Is there a complete gap above band 1 of an oblique lattice with plane group p2?

An atom in the infinite continuum has H = −∇² + V with

V = −0.5 cos x + 0.3 cos y.

The coordinates are the phases bᵢ·r of the cell's reciprocal basis, so ∇² = ∂x² + 0.5∂x∂y + 2∂y², with energies in units of ħ²b₁²/2m. Reciprocal vectors G = (h, j) have integer entries, and |G|² = h² + 0.5hj + 2j². Bound Δ = min E₂(k) − max E₁(k), over the whole Brillouin zone of the primitive cell. Γ is the point k = 0.

Bounds are rounded outwards (lower ones down, upper ones up), and squared distances are rounded up. Percentages and bounds on Δ come from the printed numbers, unless marked “before rounding” or “by slope”.

Term by term, V ≥ v = −(0.5×1 + 0.3×1) = −0.8. Treated as separate oscillators (uncertified), the wells give Δ ≈ 0.94.

well at (in units of π) | per primitive cell | V | curvatures κ | quanta √(2κ) | lowest level
(0, 1) | 1 | −0.800 | 0.441, 0.659 | 0.939, 1.15 | 0.245

Symmetry and time reversal leave 1/2 of the zone, a polygon with corners (4/31, −16/31), (−4/31, 16/31), (19/31, −14/31), (12/31, 14/31) and (12/31, −17/31), where |k|² ≤ 20/31. Plane waves up to a cutoff give upper bounds. On the rest H(k) ≥ d(G) = (|G| − |k|max)² − 0.8. If every d exceeds 1.1, subtracting Σ V|G⟩⟨G|V/(d − 1.1) over them (Schur) gives a lower matrix, whose levels below 1.1 are lower bounds at every k. Where a coarse search puts the edges, the two matrices give:

G² up to | waves | least d | E₁ at (1/2, −1/2) | E₂ at (1/2, 0)
5 | 13 | (√7 − 0.803)² − 0.8 ≈ 2.6 | [0.2937, 0.2991] | [0.44150, 0.44228]
10 | 27 | (√12.5 − 0.803)² − 0.8 ≈ 6.7 | [0.296229, 0.296232] | [0.441989, 0.441991]

With 27 waves, the symmetry points and corners show that Δ ≤ 0.442 − 0.296 = 0.146:

k | levels for V = 0 | E₁ | E₂
Γ | 0, 1 (×2) | [−0.137, −0.136] | [0.955, 0.956]
(1/2, 0) | 1/4 (×2) | [−0.051, −0.050] | [0.441, 0.442]
(0, 1/2) | 1/2 (×2) | [0.226, 0.227] | [0.522, 0.523]
(1/2, −1/2) | 5/8 (×2) | [0.296, 0.297] | [0.551, 0.552]
(4/31, −16/31) | 16/31 (×2) | [0.235, 0.236] | [0.530, 0.531]
(19/31, −14/31) | 20/31 (×3) | [0.273, 0.274] | [0.570, 0.571]

In between, use that H(k) − |k|² is affine in k. Cut the domain into six cells and freeze the lowest state of each centre. Its energy is at least E₁ and convex in k, so the corners prove E₁ ≤ 0.415:

corners | top Ritz value there
(0, 0), (−4/31, 16/31), (12/31, 14/31) | −0.087, 0.348, 0.415
(4/31, −16/31), (0, 0), (8/31, −1/31) | 0.368, −0.129, −0.080
(4/31, −16/31), (19/31, −14/31), (8/31, −1/31) | 0.376, 0.395, −0.070
(4/31, −16/31), (19/31, −14/31), (12/31, −17/31) | 0.304, 0.387, 0.298
(8/31, −1/31), (0, 0), (12/31, 14/31) | −0.094, −0.099, 0.412
(8/31, −1/31), (19/31, −14/31), (12/31, 14/31) | −0.057, 0.359, 0.359

For E₂, cut the domain afresh, and in each cell add to the lower matrix a large multiple of the projector on the centre's lowest state. That has rank one, so the least eigenvalue μ is still at most E₂. For any point c, μ − |k − c|² is concave in k, so its least value at the corners bounds the whole cell. With rounded entries this gives E₂ ≥ 0.102:

corners | μ there | c | squared distance to c | least difference
(0, 0), (−4/31, 16/31), (12/31, 14/31) | 0.945, 0.428, 0.552 | (0.01, 0.5) | 0.503, 0.019, 0.138 | 0.409
(4/31, −16/31), (0, 0), (8/31, −1/31) | 0.403, 0.952, 0.601 | (0.17, −0.37) | 0.048, 0.272, 0.251 | 0.350
(4/31, −16/31), (19/31, −14/31), (8/31, −1/31) | 0.427, 0.501, 0.612 | (0.24, −0.38) | 0.057, 0.136, 0.246 | 0.365
(4/31, −16/31), (19/31, −14/31), (12/31, −17/31) | 0.527, 0.569, 0.547 | (0.33, −0.49) | 0.045, 0.089, 0.009 | 0.480
(8/31, −1/31), (0, 0), (12/31, 14/31) | 0.612, 0.925, 0.529 | (0.33, 0.25) | 0.175, 0.276, 0.091 | 0.437
(8/31, −1/31), (19/31, −14/31), (12/31, 14/31) | 0.573, 0.497, 0.515 | (0.5, −0.01) | 0.063, 0.378, 0.413 | 0.102

Conversely, E₁ ≥ 0.2962298 at (1/2, −1/2) and E₂ ≤ 0.4419903 at (1/2, 0), so Δ ≤ 0.1457605. The slack is the distance to that, as a share of its size. Now bisect the worst cell repeatedly, each half keeping its parent's bound if that is better. Here the corner values and distances aren't rounded. For comparison, the last column uses only that √(E + 0.8) has slope at most 1 in k, with at least as many cells.

cells | max E₁ ≤ | min E₂ ≥ | Δ ≥ | slack | time | Δ ≥, by slope
3 + 3 | 0.450 | −0.122 | −0.572 | 492% | 9 ms | −3.132
6 + 6 | 0.415 | 0.111 | −0.304 | 309% | 23 ms | −2.036
24 + 24 | 0.334 | 0.430 | 0.096 | 34% | 0.1 s | −0.643
100 + 100 | 0.296275 | 0.441988 | 0.145713 | 0.033% | 0.5 s | −0.072
400 + 100 | 0.2962319 | 0.4419887 | 0.1457568 | 0.0025% | 1.1 s | 0.096

So 0.1457568 ≤ Δ ≤ 0.1457605, and the gap is complete. Before rounding, the cutoff's uncertainty in the two levels behind the upper bound makes up 90% of this interval. Discarding the cells whose bounds rule them out puts the maximum within 0.0045 of (1/2, −1/2) and the minimum within 0.005 of (1/2, 0), up to symmetry, so the gap is indirect. The oscillator estimate is about 6.4 times the gap.

The same proof at other depths gives:

V scaled by | max E₁ | min E₂ | Δ
0.25 | [0.587, 0.588] | [0.309, 0.310] | [−0.279, −0.277]
0.5 | [0.504, 0.506] | [0.360, 0.361] | [−0.146, −0.143]
0.75 | [0.404, 0.405] | [0.405, 0.406] | [0.000, 0.002]
1 | [0.2962298, 0.2962319] | [0.4419887, 0.4419903] | [0.1457568, 0.1457605]

The gap opens between 0.5 and 1 times this depth.